Weighted clusters for the spin-1/2 Heisenberg model on the trellis lattice with the diagonals of its squares, J = (1, −0.5, 1, 0.5)

Spins 1/2 sit on the infinite trellis lattice with the diagonals of its squares. Its 2D cell has two sites (A1, A2), and A1(1,0) is A1 shifted by (1,0) cells. Each cell's seven bonds form four symmetry classes:
class 1, J₁ = 1: A1–A1(1,0), A2–A2(1,0) (making chains)
class 2, J₂ = −0.5: A1–A2(0,−1), A1–A2(1,−1) (making chains)
class 3, J₃ = 1: A1–A2 (making dimers)
class 4, J₄ = 0.5: A1–A2(1,0), A1–A2(−1,0) (diagonals, making chains)
H = Σ J Sᵢ·Sⱼ counts each bond once, with ħ = 1. Bound the ground-state energy per site, e.

Bounds are rounded outwards (lower ones down, upper ones up). Unless stated otherwise, gaps and percentages come from the printed numbers.

Let c₁, c₂, c₃, c₄ be the means of ⟨S·S⟩ over each class. Then e = c₁ − 0.5 c₂ + 0.5 c₃ + 0.5 c₄. Adding angular momenta shows −c₂ ≥ −1/4 on a bond, 2c₁ ≥ −1 on a two-arm star (A1, A1(1,0), A1(−1,0)) and c₁ + c₃ + c₄ ≥ −3/4 on a triangle (A1, A2, A2(1,0)). Multiplying by 0.5, 0.25 and 0.5 and summing gives e ≥ −0.7500.

Any state bounds e from above. These repeat a unit along the given cell vectors, perhaps with commuting or disjoint gates on top, so that interval arithmetic can evaluate them on the infinite lattice.
optimized unit | repeated by | e ≤
14 unentangled spins | (3,1) (1,−2) | −0.2654
14 spins with 49 commuting gates exp(−iθSᶻSᶻ), one a bond, in local axes | (3,1) (1,−2) | −0.4135
one 16-site cluster | (3,1) (2,−2) | −0.4654
one 16-site cluster joined by one 4-site gate | (3,1) (2,−2) | −0.4727

For Anderson's cluster bound, spread one cell's total couplings, 2 for c₁, −1 for c₂, 1 for c₃ and 1 for c₄, over the matching terms in a cluster, to make an operator W. Averaged over its symmetry copies, ⟨W⟩ = 2e in the ground state, so e ≥ λ/2 for its lowest eigenvalue λ. The weights can be tuned, and other terms added with weights that cancel over equivalent places, since neither changes that average. These are six of 50 clusters tried with tuned weights, each the best trade-off of bound and simplicity in its size range, except IV, picked as a weaker contrast:
I, a triangle with three of its ten neighbours: A1, A2, A2(1,0), A1(1,0), A1(0,1), A2(−1,0)
II, A1 with its seven neighbours: A1, A2, A1(1,0), A1(−1,0), A2(1,0), A2(−1,0), A2(0,−1), A2(1,−1)
III, A1 with its seven neighbours and two further sites: A1, A2, A1(1,0), A1(−1,0), A2(1,0), A2(−1,0), A2(0,−1), A2(1,−1), A1(2,0), A1(−2,0)
IV, a class-3 bond with its eight neighbours: A1, A2, A1(1,0), A1(−1,0), A2(1,0), A2(−1,0), A1(0,1), A2(0,−1), A1(−1,1), A2(1,−1)
V, a triangle with eight of its eleven neighbours and two further sites: A1, A1(−1,0), A2(0,−1), A2, A2(−1,0), A2(1,−1), A2(−1,−1), A1(1,0), A1(−2,0), A2(1,0), A2(−2,0), A1(2,0), A1(−3,0)
VI, a triangle with nine of its eleven neighbours and two further sites: A1, A1(−1,0), A2(0,−1), A1(0,−1), A2(1,−1), A2(−1,−1), A2, A2(−1,0), A1(1,0), A1(−2,0), A2(1,0), A2(−2,0), A1(2,0), A1(−3,0)

The table has certified lower bounds on e, with the number of free weights in brackets. The gap is from a row's best bound to the best trial state's energy, relative to that energy's magnitude, 0.4727.
cluster | sites | bonds by class | equal weights | tuned weights | added pair terms | added four-site terms | gap | seconds
I | 6 | 3+2+2+3 | −0.6226 | −0.5454 (6) | −0.5447 (7) | −0.5409 (14) | 14% | <0.1
II | 8 | 5+4+3+4 | −0.6239 | −0.5200 (5) | −0.5192 (7) | −0.5182 (21) | 9.6% | 0.2
III | 10 | 7+4+3+6 | −0.5677 | −0.5035 (7) | −0.5021 (12) | −0.4990 (74) | 5.6% | 1
IV | 10 | 6+8+3+4 | −0.6660 | −0.5190 (3) | −0.5185 (4) | −0.5175 (14) | 9.5% | 0.4
V | 13 | 10+6+4+8 | −0.5393 | −0.4976 (11) | −0.4965 (25) | not run | 5.0% | 2
VI | 14 | 10+6+5+10 | −0.5526 | −0.4975 (13) | −0.4957 (30) | not run | 4.9% | 5
On VI, tuned weights close 69% of the gap from −0.5526 and added pair terms 2.3%.

Number the sites of V from 1 to 13. Each row's terms share its weight evenly.
for | terms | equal weight | mean in a ground state of that W | tuned weight
c₁ | 1–2 | 0.2 | −0.256 | 0.59
c₁ | 1–8, 2–9 | 0.4 | −0.207 | 0.84
c₁ | 3–6, 3–7 | 0.4 | −0.483 | 0.03
c₁ | 4–5 | 0.2 | −0.242 | 0.14
c₁ | 4–10, 5–11 | 0.4 | −0.256 | 0.16
c₁ | 8–12, 9–13 | 0.4 | −0.337 | 0.24
c₂ | 1–3, 2–3 | −1/3 | 0.041 | −0.45
c₂ | 1–6, 2–7 | −1/3 | 0.001 | −0.36
c₂ | 6–8, 7–9 | −1/3 | 0.144 | −0.19
c₃ | 1–4, 2–5 | 0.5 | −0.588 | 0.72
c₃ | 8–10, 9–11 | 0.5 | −0.554 | 0.28
c₄ | 1–5, 2–4 | 0.25 | 0.174 | 0.36
c₄ | 1–10, 2–11 | 0.25 | 0.171 | 0.25
c₄ | 4–8, 5–9 | 0.25 | 0.138 | 0.3
c₄ | 10–12, 11–13 | 0.25 | 0.187 | 0.09
Equal weights let c₁ be −0.483 on 3–6 but −0.207 on the equivalent 1–8. Tuning gives these two terms the weights 0.015 and 0.42, and both means become −0.375 in a mixture of the tuned W's lowest states. For total Sᶻ = 1/2, 3/2, 5/2, 7/2, 9/2, W's lowest levels are −0.9956, −0.9882, −0.9747, −0.8775, −0.6725, and no other sector goes below the least of them. With these rounded weights, interval Cholesky factorization proves W ≥ −0.9957, so e ≥ −0.4979. The table's −0.4976 comes from a separate certificate, with the weights tuned to seven decimals.

That optimum still tells apart operators that the lattice makes equivalent. Added terms equalize the sets (a), (b) and (c) in turn, each the best of up to four tried, using four of the 14 further free weights.
set | added terms | mean just before its turn | weight
(a) | S·S on 1–13, 2–12 | −0.132 | 0.021
(a) | S·S on 8–9 | −0.131 | 0.001
(a) | S·S on 10–11 | −0.193 | −0.022
(b) | S·S on 3–10, 3–11 | 0.115 | 0.036
(b) | S·S on 4–7, 5–6 | 0.088 | −0.036
(c) | S·S on 3–12, 3–13 | 0.101 | −0.034
(c) | S·S on 6–9, 7–8 | 0.133 | 0.034
The 15 earlier weights are now 0.557, 0.758, 0.034, 0.218, 0.227, 0.206, −0.471, −0.344, −0.185, 0.768, 0.232, 0.404, 0.248, 0.263, 0.085. With this rounding, W ≥ −0.9937, so e ≥ −0.4969, a gain of 0.001. With unrounded weights, the three steps bring 28%, 35% and 37% of the gain. The table's −0.4965 comes from a separate certificate, with all 25 free weights tuned to seven decimals.

The best lower bound is the table's entry for VI with added pair terms, whose certificate isn't printed. So −0.4957 ≤ e ≤ −0.4727, which is 0.2073 to 0.2303 below the unentangled state's −0.2654. Diagonalizing 20 sites with periods (5,0) (1,−2) gives an uncertified −0.4803.
uncertified mean | optimum of cluster VI | best trial state | difference × coefficient in e
c₁ | −0.3597 | −0.3354 | 0.0243
c₂ | 0.0434 | 0.0000 | 0.0217
c₃ | −0.3984 | −0.4656 | −0.0336
c₄ | 0.1698 | 0.1908 | 0.0105
The last column adds up to 0.0229, which differs from cluster VI's gap of 0.0230 owing to rounding.

Retuning cluster V, without added terms, at other values of J₂ gives these bounds, beside its uncertified means:
J₂ | e ≥ | c₁ | c₂ | c₃ | c₄
−1.1 | −0.5346 | −0.29 | 0.08 | −0.48 | 0.16
−0.9 | −0.5200 | −0.32 | 0.07 | −0.45 | 0.17
−0.7 | −0.5075 | −0.34 | 0.06 | −0.43 | 0.17
−0.3 | −0.4909 | −0.40 | 0.03 | −0.31 | 0.14
−0.1 | −0.4870 | −0.40 | 0.01 | −0.30 | 0.14
0.3 | −0.4917 | −0.39 | −0.04 | −0.32 | 0.14
Used as a trial state at another J₂, the original ground state has energy e + (c₂)(J₂ + 0.5), which can't be below that row's bound. Since e ≤ −0.4727, J₂ = 0.3 gives c₂ ≥ (−0.4917 + 0.4727)/0.8 ≥ −0.024 and J₂ = −1.1 gives c₂ ≤ (−0.5346 + 0.4727)/(−0.6) ≤ 0.104.